Building a superpotential for a sum of two powers, one function at a time

In the continuum in three dimensions, H = −∇² + V(r) (ħ = 1, mass ½), with V(r) = r^(5/2) + 15r. Bound the lowest level E with ℓ = 0 and with ℓ = 1 by factorizing H. Errors are relative to the kinetic energy.

Bounds are rounded outwards (lower ones down, upper ones up). Errors come from the printed numbers, unless stated otherwise.

For ℓ = 0 and any φ(r), let A = d/dr − 1/r + φ. On reduced radial functions H = A†A + L, where L = V + φ′ + 2φ/r − φ², so E ≥ inf L (Barta), as A†A ≥ 0. If the solution of Au = 0 has a finite norm and energy, it gives the upper bound ⟨L⟩. Maximizing inf L is a convex problem. Of 34 candidate terms, each step adds the one that does best and can be rounded and proved in interval arithmetic, with near ties going to the shorter formula. A few of the others, picked by rank, are compared with it, using unrounded and uncertified optima. The tables give each step's bounds, L at a few radii, and the time to round and prove the lower bound. Errors are measured from the middle of the node count's interval.

1. Alone, r e^(−0.5r) leaves an error of 7.5%. Using r/√(1 + r²) instead would make it 2.8 times as large, and using √r instead would make it 2.9 times as large. With φ = 4.8r e^(−0.5r), L = 15r + r^(5/2) + 14.4e^(−0.5r) − 2.4r e^(−0.5r) − 23.04r²e^(−r) ≥ 14.26, tightest at r ≈ 0.71.
2. Adding r/(1 + r²) removes 58% of the error. That gain would be 91% as large with r e^(−r²), 9.1% with √(1 + r) and under 1% with r^(5/4). With φ = 6.6r e^(−0.5r) − 1.77r/(1 + r²), L = 15r + r^(5/2) + 19.8e^(−0.5r) − 3.3r e^(−0.5r) − 5.31/(1 + r²) − 43.56r²e^(−r) + 23.364r²e^(−0.5r)/(1 + r²) + 0.4071r²/(1 + r²)² ≥ 14.48, tightest at r ≈ 0 and 0.91.
3. Adding r e^(−4r²) removes 70% of the error. That gain would be 95% as large with r/√(0.25 + r²), 75% with e^(−r) and 65% with 1/r. With φ = 7r e^(−0.5r) − 2.26r/(1 + r²) + 0.16r e^(−4r²), L = 15r + r^(5/2) + 21e^(−0.5r) − 3.5r e^(−0.5r) − 6.78/(1 + r²) − 49r²e^(−r) + 31.64r²e^(−0.5r)/(1 + r²) − 0.5876r²/(1 + r²)² + 0.48e^(−4r²) − 1.28r²e^(−4r²) − 2.24r²e^(−r(0.5 + 4r)) + 0.7232r²e^(−4r²)/(1 + r²) − 0.0256r²e^(−8r²) ≥ 14.593, tightest at r ≈ 0.41 and 0.90.

A validated node count gives 14.6410 < E < 14.6411, with a kinetic energy near 5.08.
step | lower | error | upper | error | L(0.1) | L(0.33) | L(0.58) | L(0.89) | L(1) | time
1 | 14.26 | 7.5% | u ∉ L² | – | 14.76 | 14.75 | 14.35 | 14.46 | 14.80 | 10 ms
2 | 14.48 | 3.2% | u ∉ L² | – | 14.60 | 14.66 | 14.64 | 14.49 | 14.52 | 30 ms
3 | 14.593 | 0.95% | u ∉ L² | – | 14.717 | 14.602 | 14.610 | 14.596 | 14.614 | 40 ms

Refitting without one term multiplies the final unrounded error by 24 (r e^(−0.5r)), 7.6 (r/(1 + r²)) and 3.3 (r e^(−4r²)). At step 3 the dual optimum (uncertified), the lowest-energy distribution that these terms can't rule out, puts probabilities 0.59 and 0.41 at r ≈ 0.404 and 0.915. Its ⟨r⟩ ≈ 0.614 and ⟨V⟩ ≈ 9.59 compare with the true 0.611 and 9.56.

For ℓ = 1, L = V + φ′ + 4φ/r − φ².

1. Alone, r e^(−0.5r) leaves an error of 9.5%. Using r/√(1 + r²) instead would make it 1.1 times as large, and using √r instead would make it 1.3 times as large. With φ = 4.6r e^(−0.5r), L = 15r + r^(5/2) + 23e^(−0.5r) − 2.3r e^(−0.5r) − 21.16r²e^(−r) ≥ 20.63, tightest at r ≈ 0.87.
2. Adding r e^(−r²) removes 84% of the error. That gain would be 90% as large with r/(1 + r²). With φ = 5.7r e^(−0.5r) − 1.314r e^(−r²), L = 15r + r^(5/2) + 28.5e^(−0.5r) − 2.85r e^(−0.5r) − 32.49r²e^(−r) − 6.57e^(−r²) + 2.628r²e^(−r²) + 14.9796r²e^(−r(0.5 + r)) − 1.726596r²e^(−2r²) ≥ 21.23, tightest at r ≈ 0.46 and 1.1.
3. Adding r e^(−0.25r²) removes 29% of the error. That gain would be 55% as large with r. With φ = 7r e^(−0.5r) − 1.4r e^(−r²) − 0.95r e^(−0.25r²), φ′ = (7 − 3.5r)e^(−0.5r) + 1.4(2r² − 1)e^(−r²) + 0.475(r² − 2)e^(−0.25r²) and L ≥ 21.263, tightest at r ≈ 0.62 and 1.2.

A validated node count gives 21.3450 < E < 21.3451, with a kinetic energy near 7.54.
step | lower | error | upper | error | L(0.3) | L(0.56) | L(0.84) | L(1.2) | L(2) | time
1 | 20.63 | 9.5% | u ∉ L² | – | 22.34 | 21.25 | 20.64 | 21.51 | 30.97 | 9 ms
2 | 21.23 | 1.5% | u ∉ L² | – | 21.32 | 21.25 | 21.31 | 21.26 | 26.93 | 20 ms
3 | 21.263 | 1.1% | u ∉ L² | – | 21.690 | 21.276 | 21.298 | 21.268 | 25.625 | 40 ms

At step 3 the dual optimum (uncertified), the lowest-energy distribution that these terms can't rule out, puts probabilities 0.58 and 0.42 at r ≈ 0.630 and 1.19. Its ⟨r⟩ ≈ 0.865 and ⟨V⟩ ≈ 13.8 compare with the true 0.864 and 13.8.